Ising model on the trillium lattice: how to share the energy among clusters

The infinite trillium lattice has sites (2,1,−1), (0,0,0), (−1,2,1), (1,−1,2), repeated with periods (4,0,0), (0,4,0) and (0,0,4), with metric R² = x² + y² + z². Each site has a spin σ = ±1, and H = Σ J σᵢσⱼ − Σ h σᵢ, counting each pair once, with couplings labelled by symmetry class.

class | R² | example | pairs per site
1 | 6 | (2,1,−1) to (0,0,0) | 3
2 | 14 | (0,0,0) to (3,2,1) | 6

Bound the ground-state energy per site, E₀, for (J₁, J₂, h) = (−6, 2, 3), (4, 3, 14) and (5, −1, 12).

Lower bounds given as decimals are rounded down. Gaps come from the printed bounds.

With spatial averages M = ⟨σ⟩ and C = ⟨σᵢσⱼ⟩, the energy per site is E = 3J₁C₁ + 6J₂C₂ − hM. If a cluster's energy ε averages to E over its symmetry images, then E₀ ≥ min ε. Equal shares divide each coefficient by the number of such terms in the cluster. Optimized shares, from a linear program, move weight between terms that are congruent under the lattice's symmetries. Consistent marginals also allow differences of congruent products that are not in H, which average to zero too. Every bound is checked exactly on all states. The clusters need not be nested, and a site's letter also stands for its value.

sites | cluster | terms in M, C₁, C₂ | states up to symmetry
5 | a (0,0,0), b (3,2,1), c (1,3,2), d (2,1,3), e (4,4,4) | 5, 3, 6 | 12
7 | a (1,−1,−2), b (−2,1,−1), c (2,1,−1), d (0,0,0), e (−1,−2,1), f (−1,2,1), g (1,−1,2) | 7, 9, 6 | 32
8 | a (−1,−2,−3), b (1,3,−2), c (−2,1,−1), d (0,0,0), e (−4,4,0), f (−1,2,1), g (−3,−1,2), k (2,1,3) | 8, 3, 12 | 64
9 | a (2,1,−1), b (0,0,0), c (4,0,0), d (3,−2,1), e (−1,2,1), f (3,2,1), g (1,−1,2), k (1,3,2), l (2,1,3) | 9, 13, 14 | 272
11 | a (−1,2,−3), b (1,3,−2), c (−2,1,−1), d (2,1,−1), e (−4,0,0), f (0,0,0), g (0,4,0), k (−1,−2,1), l (−1,2,1), m (−3,−1,2), o (−2,1,3) | 11, 15, 18 | 384

The 7-site cluster can be checked by hand. The table below lists its states up to symmetry, with their sums of the terms in M, C₁, C₂, and their energies.
For (−6, 2, 3), equal shares for (M, C₁, C₂) are (−3/7, −2, 2), which gives ε₁ ≥ −107/7. Adding −(9/28)(a + b + c + e + f + g) + (27/14)d + 2(ac + bf + eg) − (ad + bd + cd + de + df + dg), which averages to 0, gives ε₁′ ≥ −10.
For (4, 3, 14), equal shares are (−2, 4/3, 3), which gives ε₂ ≥ −12. Adding (1/4)(a + b + c + e + f + g) − (3/2)d − (7/6)(ac + bf + eg) + (7/12)(ad + bd + cd + de + df + dg), which averages to 0, gives ε₂′ ≥ −10.
For (5, −1, 12), equal shares are (−12/7, 5/3, −1), which gives ε₃ ≥ −137/7. Adding (16/21)(ac + bf + eg) − (8/21)(ad + bd + cd + de + df + dg), which averages to 0, gives ε₃′ ≥ −15.

abcdefg | sums of its terms | 7ε₁ | 2ε₁′ | 3ε₂ | 3ε₂′ | 21ε₃ | 7ε₃′
+++++++ | 7, 9, 6 | −63 | −18 | 48 | 48 | −63 | −21
++++++− | 5, 5, 2 | −57 | −19 | 8 | 10 | −47 | −21
+++++−− | 3, 1, 2 | 5 | −4 | 4 | 8 | −115 | −49
++++−+− | 3, 5, −2 | −107 | −20 | −16 | −26 | 109 | 47
++++−−+ | 3, 1, −2 | −51 | −20 | −32 | −28 | −31 | −21
++++−−− | 1, 1, −2 | −45 | −5 | −20 | −28 | 41 | 19
+++−+++ | 5, −3, 6 | 111 | 48 | 12 | 0 | −411 | −105
+++−++− | 3, −3, 2 | 61 | 23 | −12 | −15 | −255 | −69
+++−+−− | 1, −3, 2 | 67 | 14 | 0 | 6 | −183 | −61
+++−−+− | 1, 1, −2 | −45 | −2 | −20 | −28 | 41 | 35
+++−−−+ | 1, −3, −2 | 11 | −2 | −36 | −30 | −99 | −33
+++−−−− | −1, 1, −2 | −39 | −11 | −8 | −7 | 113 | 43
++−++−− | 1, −3, 6 | 123 | 27 | 36 | 42 | −267 | −105
++−+−++ | 3, 1, −2 | −51 | −20 | −32 | −28 | −31 | −21
++−+−+− | 1, 1, −2 | −45 | −5 | −20 | −28 | 41 | 19
++−+−−+ | 1, −3, −2 | 11 | −5 | −36 | −30 | −99 | −49
++−+−−− | −1, −3, 2 | 73 | 26 | 12 | 6 | −111 | −37
++−−+−− | −1, −3, 6 | 129 | 21 | 48 | 63 | −195 | −81
++−−−++ | 1, −3, −2 | 11 | −2 | −36 | −30 | −99 | −33
++−−−+− | −1, 1, −2 | −39 | −11 | −8 | −7 | 113 | 43
++−−−−+ | −1, −3, −2 | 17 | −11 | −24 | −9 | −27 | −25
++−−−−− | −3, 1, 2 | 23 | −4 | 40 | 50 | 101 | 23
+−++−−− | −1, 1, −2 | −39 | 10 | −8 | −28 | 113 | 59
+−+−−−− | −3, 5, −2 | −89 | −20 | 20 | 16 | 325 | 119
+−−+−+− | −1, −3, −2 | 17 | 10 | −24 | −30 | −27 | −9
+−−+−−+ | −1, −3, −2 | 17 | 10 | −24 | −30 | −27 | −9
+−−+−−− | −3, −3, 2 | 79 | 41 | 24 | 6 | −39 | 3
+−−−−+− | −3, 1, −2 | −33 | −20 | 4 | 14 | 185 | 51
+−−−−−+ | −3, 1, −2 | −33 | −20 | 4 | 14 | 185 | 51
+−−−−−− | −5, 5, 2 | −27 | −13 | 68 | 73 | 313 | 99
−−−+−−− | −5, −3, 6 | 141 | 72 | 72 | 42 | −51 | 15
−−−−−−− | −7, 9, 6 | −21 | −6 | 132 | 132 | 441 | 147

For (−6, 2, 3), take σ = −1 only where y + z ≡ 0, 1, 7 mod 8 (8-site cell). Its moments (M, C₁, C₂) are (0, 1/3, −1/3), so E₀ ≤ −10. The table gives a lowest state of each cluster under equal shares, and its lower bounds. Gaps, in brackets, are relative to the ordering energy (a uniformly random configuration’s energy minus this one’s), 10. Consistent marginals gain nothing over optimized shares on these clusters.

sites | lowest state | equal | optimized
5 | −+++− | −153/5 (206%) | −30 (200%)
7 | ++++−+− | −107/7 (53%) | −10
8 | ++−−+−++ | −123/4 (208%) | −30 (200%)
9 | +−+−−+−++ | −12.400 (24%) | −10
11 | ++++++−+−+− | −1831/165 (11%) | −10

So E₀ = −10. On 5 sites equal shares pick −+++−, which, averaged over the cluster's symmetries, gives ⟨b⟩ = 1 but ⟨a⟩ = −1, although these are congruent.

For (4, 3, 14), take σ = −1 only where x ≡ 0 mod 2 (4-site cell). Its moments are (0, −1/3, −1/3), so E₀ ≤ −10. Gaps, in brackets, are relative to the ordering energy, 10. Consistent marginals gain nothing over optimized shares on these clusters.

sites | lowest state | equal | optimized
5 | ++−−+ | −64/5 (28%) | −56/5 (12%)
7 | +++−−−+ | −12 (20%) | −10
8 | +++−+−++ | −17 (70%) | −56/5 (12%)
9 | −−++++−+− | −13.490 (35%) | −10
11 | +++++−−−−++ | −628/55 (14%) | −10

So E₀ = −10.

For (5, −1, 12), take σ = −1 only where z ≡ 0 mod 3 (12-site cell). Its moments are (1/3, −1/3, 1/9), so E₀ ≤ −29/3. Gaps, in brackets, are relative to the ordering energy, 29/3. Consistent marginals gain nothing over optimized shares on these clusters.

sites | lowest state | equal | optimized
5 | +++−+ | −71/5 (47%) | −29/3
7 | +++−+++ | −137/7 (102%) | −15 (55%)
8 | +++++−++ | −16 (66%) | −29/3
9 | ++++−−−++ | −1045/91 (19%) | −29/3
11 | +−+++−++−−+ | −157/11 (48%) | −29/3

So E₀ = −29/3.

The linear programs for the two largest clusters took 0.2 s on 9 sites and 0.1 s on 11 sites.